The best order of 4 unequal screened charges in a linear harmonic trap

4 classical particles move on the x axis: 2 of kind A (charge q = 1, trap energy 1.5x²), 1 of kind B (charge q = 2, trap energy 0.5x²) and 1 of kind C (charge q = 3, trap energy 0.5x²). A pair at distance r adds qq′ exp(−r)/r. Find the order in the ground state, and enclose its energy E₀.

Bounds, including the cost of other orders, are rounded outwards (lower ones down, upper ones up), and the closest rival's energy down and its slack up. Percentages come from the printed bounds.

Clusters first. Write each trap energy as kx²/2. The k total 8, so Lagrange's identity bounds the trap energy below by Σ_pairs kk′r²/16, and each pair can be minimized alone.
pair | number | energy | best r | minimum
AA | 1 | (9/16)r² + exp(−r)/r | 0.884 | 0.9069
AB | 2 | (3/16)r² + 2 exp(−r)/r | 1.452 | 0.7178
AC | 2 | (3/16)r² + 3 exp(−r)/r | 1.61 | 0.8585
BC | 1 | (1/16)r² + 6 exp(−r)/r | 2.435 | 0.5864
So E₀ ≥ 4.64. The sum of a triple's three such pair energies has the minimum (certified as below) AAB 2.576 (×1), AAC 2.865 (×1), BAC 2.223 (×2). Each pair lies in 2 triples, and dividing the total by 2 gives E₀ ≥ 4.94.

In a fixed order each pair energy is convex in x′ − x, so it lies above its tangent at trial positions, a constant force qq′ e⁻ʳ(1 + r)/r². The particles then decouple. With G the net force on one from the others, minimizing kx²/2 − Gx gives E ≥ E_trial − Σ (kx − G)²/(2k) for that whole order. Take BAAC at −1.5, −0.4, 0.3, 1.6. For each later particle, a row gives the distance, the pair energy and the force on that particle.
B₁ | 1.1, 0.605, 1.155 | 1.8, 0.184, 0.286 | 3.1, 0.087, 0.115
A₂ | 0.7, 0.709, 1.723 | 2, 0.203, 0.305
A₃ | 1.3, 0.629, 1.113
particle | G | kx | slack
B₁ | −1.556 | −1.5 | 0.0016
A₂ | −0.873 | −1.2 | 0.018
A₃ | 0.896 | 0.9 | 2.7×10⁻⁶
C₄ | 1.533 | 1.6 | 0.0022
The rows' pair energies sum to 0.876 + 0.912 + 0.629, and the trap adds 2.780. The minimum for BAAC is therefore in [5.175, 5.198].

trial for BAAC | lower | upper | gap/E₀
equal spacing 1 from −1.5, matched to the equilibrium | 3.0 | 5.7 | 52%
equilibrium rounded to 0.1 | 5.175 | 5.198 | 0.44%
equilibrium rounded to 0.01 | 5.19112 | 5.19126 | 0.0027%
equilibrium rounded to 0.001 | 5.1912182 | 5.1912226 | 8.5×10⁻⁵%
Measured from the final upper bound, the cluster bounds leave 11% and 4.8%.

The closest rival, AABC, taken at −0.8, −0.1, 0.7, 2.1, has the unbalanced forces 0.105, −0.724, 0.512, 0.008, so it can't go below its energy less its slack, 6.820 − 0.221 = 6.599. Certifying all 6 orders (up to reflection) at their equilibria, in interval arithmetic, took under 0.01 s.
rank | order | spacings | E, at least
1 | BAAC | 1.13, 0.68, 1.28 | 5.1912216
2 | AABC | 0.67, 0.86, 1.39 | 6.80
3 | ABAC | 0.77, 0.80, 1.27 | 7.24
4 | AACB | 0.67, 0.99, 1.35 | 7.29
5 | ACAB | 0.86, 0.90, 1.12 | 8.02
6 | ABCA | 0.71, 1.07, 0.81 | 10.75
The first equilibrium's energy is at most 5.1912217. So 5.1912216 ≤ E₀ ≤ 5.1912217, and the ground state is BAAC. Any inequivalent order costs at least 1.6 more, about 31% of E₀.